Kerr modes with frequency doubling on a tree of five sites

The a are boson annihilation operators, with no limit on the numbers n = a†a. Enclose the lowest eigenvalue E₀ of
  (a) H = 6a₁†a₁ − 8a₂†a₂ + 6a₃†a₃ − 2a₄†a₄ − 2a₅†a₅ + 3a₁†²a₁² + 2a₂†²a₂² + 3a₃†²a₃² + 2a₄†²a₄² + 2a₅†²a₅² − (2a₁² + 8a₂² + 2a₃² + 4a₄² + 4a₅² + 2a₂†²a₁ + 2a₃†²a₂ + 2a₄†²a₂ + 4a₅†²a₄ + h.c.)
  (b) H = a₁†a₁ + a₂†a₂ + 2a₃†a₃ − 4a₄†a₄ − 4a₅†a₅ + 2a₁†²a₁² + 3a₂†²a₂² + 2a₃†²a₃² + 3a₄†²a₄² + 2a₅†²a₅² − (2a₁² + 3a₂² + 3a₃² + 6a₄² + 2a₅² + 3a₂†²a₁ + 3a₃†²a₂ + 2a₄†²a₂ + 2a₅†²a₄ + h.c.)
  (c) H = −4a₁†a₁ − 4a₂†a₂ − 4a₃†a₃ + a₄†a₄ − 8a₅†a₅ + a₁†²a₁² + 2a₂†²a₂² + a₃†²a₃² + 2a₄†²a₄² + 2a₅†²a₅² − (4a₁² + 3a₂² + 4a₃² + 3a₄² + 3a₅² + a₂†²a₁ + a₃†²a₂ + 2a₄†²a₂ + 6a₅†²a₄ + h.c.)

Bounds are rounded outwards (lower ones down, upper ones up). Percentages come from the rounded numbers as printed.

(a) With |A|² = A†A, put each term that changes the n's into a square:
  (1/3)|6a₁ − a₂²|² = 12a₁†a₁ + (1/3)a₂†²a₂² − (2a₂†²a₁ + h.c.)
  2|a₂ − a₃²|² = 2a₂†a₂ + 2a₃†²a₃² − (2a₃†²a₂ + h.c.)
  (2/3)|3a₂ − a₄²|² = 6a₂†a₂ + (2/3)a₄†²a₄² − (2a₄†²a₂ + h.c.)
  (4/3)|3a₄ − a₅²|² = 12a₄†a₄ + (4/3)a₅†²a₅² − (4a₅†²a₄ + h.c.)
  (1/3)|−3 + 2a₁²|² = 3 + (4/3)a₁†²a₁² − (2a₁² + h.c.)
  (4/5)|−10 + a₂²|² = 80 + (4/5)a₂†²a₂² − (8a₂² + h.c.)
  |−2 + a₃²|² = 4 + a₃†²a₃² − (2a₃² + h.c.)
  (1/2)|−8 + a₄²|² = 32 + (1/2)a₄†²a₄² − (4a₄² + h.c.)
  (1/2)|−8 + a₅²|² = 32 + (1/2)a₅†²a₅² − (4a₅² + h.c.)
Since a†²a² = n(n − 1), what is left is −151 and a function of each whole number n:
  (5/3)n₁(n₁ − 1) − 6n₁ ≥ −26/3, at n₁ = 2
  (13/15)n₂(n₂ − 1) − 16n₂ ≥ −82, at n₂ = 10
  6n₃ ≥ 0, at n₃ = 0
  (5/6)n₄(n₄ − 1) − 14n₄ ≥ −66, at n₄ = 9
  (1/6)n₅(n₅ − 1) − 2n₅ ≥ −7, at n₅ = 6
The squares are nonnegative, so adding all this gives E₀ ≥ −944/3 ≥ −314.6667.

For an upper bound, take coherent states with α = (1.5, 3, 1.5, 3, 3), which replace each a and a† by its α. Then ⟨H⟩ = 6·2.25 − 8·9 + 6·2.25 − 2·9 − 2·9 + 3·5.0625 + 2·81 + 3·5.0625 + 2·81 + 2·81 − 4·2.25 − 16·9 − 4·2.25 − 8·9 − 8·9 − 4·13.5 − 4·6.75 − 4·27 − 8·27 = −275.625.

Hence −314.6667 ≤ E₀ ≤ −275.625, a gap of 14% of the trial energy's depth below the vacuum (at 0).

(b) Take
  |3a₁ − a₂²|² = 9a₁†a₁ + a₂†²a₂² − (3a₂†²a₁ + h.c.)
  |3a₂ − a₃²|² = 9a₂†a₂ + a₃†²a₃² − (3a₃†²a₂ + h.c.)
  |2a₂ − a₄²|² = 4a₂†a₂ + a₄†²a₄² − (2a₄†²a₂ + h.c.)
  |2a₄ − a₅²|² = 4a₄†a₄ + a₅†²a₅² − (2a₅†²a₄ + h.c.)
  (2/3)|−3 + a₁²|² = 6 + (2/3)a₁†²a₁² − (2a₁² + h.c.)
  (3/4)|−4 + a₂²|² = 12 + (3/4)a₂†²a₂² − (3a₂² + h.c.)
  |−3 + a₃²|² = 9 + a₃†²a₃² − (3a₃² + h.c.)
  (6/5)|−5 + a₄²|² = 30 + (6/5)a₄†²a₄² − (6a₄² + h.c.)
  (1/2)|−4 + a₅²|² = 8 + (1/2)a₅†²a₅² − (2a₅² + h.c.)
What is left is −65 and
  (4/3)n₁(n₁ − 1) − 8n₁ ≥ −16, at n₁ = 3
  (5/4)n₂(n₂ − 1) − 12n₂ ≥ −35, at n₂ = 5
  2n₃ ≥ 0, at n₃ = 0
  (4/5)n₄(n₄ − 1) − 8n₄ ≥ −24, at n₄ = 5
  (1/2)n₅(n₅ − 1) − 4n₅ ≥ −10, at n₅ = 4
So E₀ ≥ −150.

For an upper bound, take coherent states with α = (1.6, 2, 2, 2.2, 2). Then ⟨H⟩ = 2.56 + 4 + 2·4 − 4·4.84 − 4·4 + 2·6.5536 + 3·16 + 2·16 + 3·23.4256 + 2·16 − 4·2.56 − 6·4 − 6·4 − 12·4.84 − 4·4 − 6·6.4 − 6·8 − 4·9.68 − 4·8.8 = −118.056.

Hence −150 ≤ E₀ ≤ −118.056, a gap of 27% of the trial energy's depth below the vacuum (at 0).

(c) Take
  (1/2)|2a₁ − a₂²|² = 2a₁†a₁ + (1/2)a₂†²a₂² − (a₂†²a₁ + h.c.)
  (1/3)|3a₂ − a₃²|² = 3a₂†a₂ + (1/3)a₃†²a₃² − (a₃†²a₂ + h.c.)
  (1/2)|4a₂ − a₄²|² = 8a₂†a₂ + (1/2)a₄†²a₄² − (2a₄†²a₂ + h.c.)
  (3/2)|4a₄ − a₅²|² = 24a₄†a₄ + (3/2)a₅†²a₅² − (6a₅†²a₄ + h.c.)
  (4/7)|−7 + a₁²|² = 28 + (4/7)a₁†²a₁² − (4a₁² + h.c.)
  (3/7)|−7 + a₂²|² = 21 + (3/7)a₂†²a₂² − (3a₂² + h.c.)
  (4/9)|−9 + a₃²|² = 36 + (4/9)a₃†²a₃² − (4a₃² + h.c.)
  (1/3)|−9 + a₄²|² = 27 + (1/3)a₄†²a₄² − (3a₄² + h.c.)
  (1/4)|−12 + a₅²|² = 36 + (1/4)a₅†²a₅² − (3a₅² + h.c.)
What is left is −148 and
  (3/7)n₁(n₁ − 1) − 6n₁ ≥ −24, at n₁ = 7
  (15/14)n₂(n₂ − 1) − 15n₂ ≥ −60, at n₂ = 7
  (2/9)n₃(n₃ − 1) − 4n₃ ≥ −20, at n₃ = 9
  (7/6)n₄(n₄ − 1) − 23n₄ ≥ −125, at n₄ = 10
  (1/4)n₅(n₅ − 1) − 8n₅ ≥ −68, at n₅ = 16
So E₀ ≥ −445.

For an upper bound, take coherent states with α = (2.5, 2.5, 3, 3, 3.5). Then ⟨H⟩ = −4·6.25 − 4·6.25 − 4·9 + 9 − 8·12.25 + 39.0625 + 2·39.0625 + 81 + 2·81 + 2·150.0625 − 8·6.25 − 6·6.25 − 8·9 − 6·9 − 6·12.25 − 2·15.625 − 2·22.5 − 4·22.5 − 12·36.75 = −408.9375.

Hence −445 ≤ E₀ ≤ −408.9375, a gap of 8.8% of the trial energy's depth below the vacuum (at 0).